Barta bounds for the 5fφ level of NHe⁸⁺ at R = 3

An electron in ℝ³ has H = −½Δ − 7/r_A − 2/r_B in atomic units, with A and B fixed 3 apart. With ξ = (r_A+r_B)/3 and η = (r_B−r_A)/3, 5fφ is ρ³e^(3iφ)f(ξ)g(η), in cylindrical ρ and φ, where f has one node and g has no node. We enclose its energy E without any integral.

Bounds are rounded outwards (lower ones down, upper ones up). Gaps come from the printed bounds.

For E = −(2/9)p², 2r_Ar_B(H−E) acts on fg as the sum of
X = −(ξ²−1)∂² − 8ξ∂ + p²(ξ²−1) − 27ξ and Y = −(1−η²)∂² + 8η∂ + p²(1−η²) − 15η.
X's second eigenvalue α and Y's lowest β grow with p and cancel at 5fφ, so α + β ≥ 0 at some p proves E ≥ −(2/9)p². Barta's inequality, applied between the nodes, keeps them within the ranges of Xf/f and Yg/g for trial functions with the right numbers of nodes. These ratios have poles unless Xf and Yg vanish at the nodes.

From below, take p = 2.505, t = (ξ−1)/(ξ+1) in [0,1), and f = (ξ+1)^(1.39) e^(−2.505ξ)h(t). Then Xf/f has the term (5.01×5.39 − 27)ξ ≥ 0.0039, and the rest is −12.5239 − 6.1021t − [t(1−t)²h″ + (4 − 9.24t − 4.78t²)h′]/h. Put h = (t−0.3663)exp(∫v dt) with v = ℓ + (t−0.3663)(−0.016), where ℓ ≈ 0.0883 has the least degree that makes Xf vanish at 0.3663. That makes the rest
−1.9805 − 0.0606t + 0.0503t² − 0.0436t³ + 0.0035t⁴ − 0.0003t⁵,
which runs from −1.9805 at t = 0 to −2.0311 at 1. Adding the ξ term's 0.0039, α ≥ −2.028.
Put g = exp(∫v dη) with v = 1.917 + 0.297η. Then Yg/g = 6.2750 − 15η − 6.2750η² − (1−η²)(3.9719 + 1.1387η + 0.0882η²) + 8η(1.917 + 0.297η)
= 2.3031 − 0.8027η − 0.0153η² + 1.1387η³ + 0.0882η⁴,
whose turning and end values are 2.0400 at η = −1, 2.5639 at −0.49, 2.0449 at 0.48 and 2.7120 at 1. So β ≥ 2.040, α + β ≥ 0.012, and E ≥ −(2/9)(2.505)² ≥ −1.3945. Here and below, coefficients are shown rounded, but each step and value uses the exact ones.

From above, take p = 2.495, and f = (ξ+1)^(1.41) e^(−2.495ξ)h(t). Then Xf/f has the term (4.99×5.41 − 27)ξ ≤ −0.0041, and the rest is −12.6759 − 6.2181t − [t(1−t)²h″ + (4 − 9.16t − 4.82t²)h′]/h. Put h = (t−0.368)exp(∫v dt) with v = ℓ + (t−0.368)(−0.02), where ℓ ≈ 0.0804 has the least degree that makes Xf vanish at 0.368. That makes the rest
−2.1572 − 0.2000t − 0.0222t² − 0.0515t³ + 0.0043t⁴ − 0.0004t⁵,
which runs from −2.1572 at t = 0 to −2.4270 at 1. Adding the ξ term's −0.0041, α ≤ −2.161.
Put g = exp(∫v dη) with v = 2 + 0.14η. Then Yg/g = 6.2250 − 15η − 6.2250η² − (1−η²)(4.14 + 0.56η + 0.0196η²) + 8η(2 + 0.14η)
= 2.0850 + 0.44η − 0.9846η² + 0.56η³ + 0.0196η⁴,
whose turning and end values are 0.1200 at η = −1, 2.1437 at 0.30, 2.1014 at 0.82 and 2.1200 at 1. So β ≤ 2.144, α + β ≤ −0.017, and E ≤ −(2/9)(2.495)² ≤ −1.3833.

At p = 2.505, α's floor −2.028 becomes −6.59 with the node 0.3663 at 0.3563, −4.02 with the node 0.3663 at 0.3763 and −2.003 without the coefficient −0.016. At p = 2.505, β's floor 2.040 becomes −12.63 without the coefficient 1.917 and −0.34 without the coefficient 0.297. A floor can rise here because the certificate's numbers were rounded. Without (ξ+1)^(1.39), Xf/f would fall like −6.96ξ and give no bound.

Tuning p, the nodes and the polynomials in the two exponents, of the listed degrees in t and η, gives these bounds on E. It starts from a fit to the finite-difference results below. The slack is how far the floors lie under α and β at the true p.
degrees | lower | upper | gap/(−E) | slack under α, β | time
1, 0 | −2.42 | −0.92 | 108% | 0.008, 17 | 70 ms
1, 1 | −1.49 | −1.38 | 7.9% | 0.008, 2 | 80 ms
2, 2 | −1.3924 | −1.3871 | 0.38% | 0.0007, 0.1 | 0.1 s
2, 3 | −1.38898 | −1.38824 | 0.053% | 0.0007, 0.02 | 0.1 s
3, 4 | −1.388381 | −1.388338 | 0.0031% | 3×10⁻⁶, 0.0007 | 0.2 s
4, 6 | −1.38835456 | −1.38835416 | 2.9×10⁻⁵% | <10⁻⁶, 3×10⁻⁶ | 0.3 s

Finite differences, uncertified, give E ≈ −1.38835 and α = −β ≈ −2.127, with f vanishing at t ≈ 0.367. At degree 2, the best Yg/g touches its floor at −1.00 (weight 0.06) and 0.47 (weight 0.94), the weights being the Lagrange multipliers of the search for the highest floor. As a distribution these have ⟨η⟩ = 0.38 and ⟨η²⟩ = 0.27, against the true 0.39 and 0.23.